A ferromagnet with one antiferromagnetic bond on two fused pentagons

For spins ½, Dᵢⱼ = 1/4 − Sᵢ·Sⱼ projects a pair on its singlet. Up to which K is the polarized state, of energy 0, a ground state?
  (a) H = 3D₁₂ + D₁₅ + 3D₁₈ + D₂₃ + 3D₄₅ + 3D₅₆ + D₆₇ + D₇₈ − K·D₃₄
  (b) H = 3D₁₂ + 3D₁₅ + 3D₁₈ + 2D₂₃ + 3D₄₅ + 3D₅₆ + 2D₆₇ + 2D₇₈ − K·D₃₄
  (c) H = 2D₁₂ + D₁₅ + 2D₁₈ + 3D₂₃ + 2D₃₄ + 2D₄₅ + 2D₅₆ + 2D₆₇ − K·D₇₈
  (d) H = D₁₂ + D₁₅ + D₁₈ + D₃₄ + D₄₅ + D₅₆ + D₆₇ + D₇₈ − K·D₂₃

Bounds are rounded outwards (lower ones down, upper ones up).

(a) By the octopus inequality of Caputo, Liggett and Richthammer, a star of positive couplings obeys Σᵢ JᵢDₖᵢ ≥ Σ JᵢJⱼDᵢⱼ/ΣJ, summed over the pairs of its ends, just as a star of conductances equals a mesh. Remove sites 2, 6, 7, 8, 1 and 5 in turn:
  3D₁₂ + D₂₃ ≥ (3/4)D₁₃
  3D₅₆ + D₆₇ ≥ (3/4)D₅₇
  (3/4)D₅₇ + D₇₈ ≥ (3/7)D₅₈
  3D₁₈ + (3/7)D₅₈ ≥ (3/8)D₁₅, making (11/8)D₁₅
  (3/4)D₁₃ + (11/8)D₁₅ ≥ (33/68)D₃₅
  (33/68)D₃₅ + 3D₄₅ ≥ (33/79)D₃₄
So H ≥ (33/79 − K)D₃₄, whatever the number of flipped spins.

One flipped spin with amplitudes cᵢ has 2⟨ψ|Dᵢⱼ|ψ⟩ = (cᵢ − cⱼ)². Take the network's voltages, in reverse order: c₃ = 79, c₄ = 0,
  c₅ = (68c₄ + 11c₃)/79 = 11
  c₁ = (11c₅ + 6c₃)/17 = 35
  c₈ = (7c₁ + c₅)/8 = 32
  c₇ = (4c₈ + 3c₅)/7 = 23
  c₆ = (3c₅ + c₇)/4 = 14
  c₂ = (3c₁ + c₃)/4 = 46
Then 2⟨ψ|H|ψ⟩ = 3·11² + 24² + 3·3² + 33² + 3·11² + 3·3² + 9² + 9² − 79²K = 2607 − 6241K. The threshold is exactly K = 33/79 ≈ 0.4177.

Subtracting the mean of c leaves this unchanged, and makes the squared norm 11452 − 240²/8 = 4252. At K = 1, then, the ground-state energy is at least 33/79 − 1 = −46/79 ≥ −0.5823 and at most (2607 − 6241)/(2·4252) = −1817/4252 ≤ −0.4273. Numerically (uncertified) it is −0.462.

(b) Remove sites 2, 6, 7, 8, 1 and 5 in turn:
  3D₁₂ + 2D₂₃ ≥ (6/5)D₁₃
  3D₅₆ + 2D₆₇ ≥ (6/5)D₅₇
  (6/5)D₅₇ + 2D₇₈ ≥ (3/4)D₅₈
  3D₁₈ + (3/4)D₅₈ ≥ (3/5)D₁₅, making (18/5)D₁₅
  (6/5)D₁₃ + (18/5)D₁₅ ≥ (9/10)D₃₅
  (9/10)D₃₅ + 3D₄₅ ≥ (9/13)D₃₄
So H ≥ (9/13 − K)D₃₄.

The voltages are c₃ = 52, c₄ = 0,
  c₅ = (10c₄ + 3c₃)/13 = 12
  c₁ = (3c₅ + c₃)/4 = 22
  c₈ = (4c₁ + c₅)/5 = 20
  c₇ = (5c₈ + 3c₅)/8 = 17
  c₆ = (3c₅ + 2c₇)/5 = 14
  c₂ = (3c₁ + 2c₃)/5 = 34
Then 2⟨ψ|H|ψ⟩ = 3·12² + 3·10² + 3·2² + 2·18² + 3·12² + 3·2² + 2·3² + 2·3² − 52²K = 1872 − 2704K. The threshold is exactly K = 9/13 ≈ 0.6923.

The squared norm becomes 5373 − 171²/8 = 13743/8. At K = 1, then, the ground-state energy is at least 9/13 − 1 = −4/13 ≥ −0.3077 and at most (1872 − 2704)/(2·(13743/8)) ≤ −0.2421. Numerically it is −0.250.

(c) Remove sites 2, 3, 4, 1, 5 and 6 in turn:
  2D₁₂ + 3D₂₃ ≥ (6/5)D₁₃
  (6/5)D₁₃ + 2D₃₄ ≥ (3/4)D₁₄
  (3/4)D₁₄ + 2D₄₅ ≥ (6/11)D₁₅, making (17/11)D₁₅
  (17/11)D₁₅ + 2D₁₈ ≥ (34/39)D₅₈
  2D₅₆ + (34/39)D₅₈ ≥ (17/28)D₆₈
  2D₆₇ + (17/28)D₆₈ ≥ (34/73)D₇₈
So H ≥ (34/73 − K)D₇₈.

The voltages are c₇ = 73, c₈ = 0,
  c₆ = (56c₇ + 17c₈)/73 = 56
  c₅ = (39c₆ + 17c₈)/56 = 39
  c₁ = (17c₅ + 22c₈)/39 = 17
  c₄ = (8c₅ + 3c₁)/11 = 33
  c₃ = (5c₄ + 3c₁)/8 = 27
  c₂ = (2c₁ + 3c₃)/5 = 23
Then 2⟨ψ|H|ψ⟩ = 2·6² + 22² + 2·17² + 3·4² + 2·6² + 2·6² + 2·17² + 2·17² − 73²K = 2482 − 5329K. The threshold is exactly K = 34/73 ≈ 0.4658.

The squared norm becomes 12622 − 268²/8 = 3644. At K = 1, then, the ground-state energy is at least 34/73 − 1 = −39/73 ≥ −0.5343 and at most (2482 − 5329)/(2·3644) = −2847/7288 ≤ −0.3906. Numerically it is −0.420.

(d) Remove sites 4, 6, 7, 8, 1 and 5 in turn:
  D₃₄ + D₄₅ ≥ (1/2)D₃₅
  D₅₆ + D₆₇ ≥ (1/2)D₅₇
  (1/2)D₅₇ + D₇₈ ≥ (1/3)D₅₈
  D₁₈ + (1/3)D₅₈ ≥ (1/4)D₁₅, making (5/4)D₁₅
  D₁₂ + (5/4)D₁₅ ≥ (5/9)D₂₅
  (5/9)D₂₅ + (1/2)D₃₅ ≥ (5/19)D₂₃
So H ≥ (5/19 − K)D₂₃.

The voltages are c₂ = 19, c₃ = 0,
  c₅ = (9c₃ + 10c₂)/19 = 10
  c₁ = (4c₂ + 5c₅)/9 = 14
  c₈ = (3c₁ + c₅)/4 = 13
  c₇ = (2c₈ + c₅)/3 = 12
  c₆ = (c₅ + c₇)/2 = 11
  c₄ = (c₃ + c₅)/2 = 5
Then 2⟨ψ|H|ψ⟩ = 5² + 4² + 1² + 5² + 5² + 1² + 1² + 1² − 19²K = 95 − 361K. The threshold is exactly K = 5/19 ≈ 0.2632.

The squared norm becomes 1116 − 84²/8 = 234. At K = 1, then, the ground-state energy is at least 5/19 − 1 = −14/19 ≥ −0.7369 and at most (95 − 361)/(2·234) = −133/234 ≤ −0.5683. Numerically it is −0.640.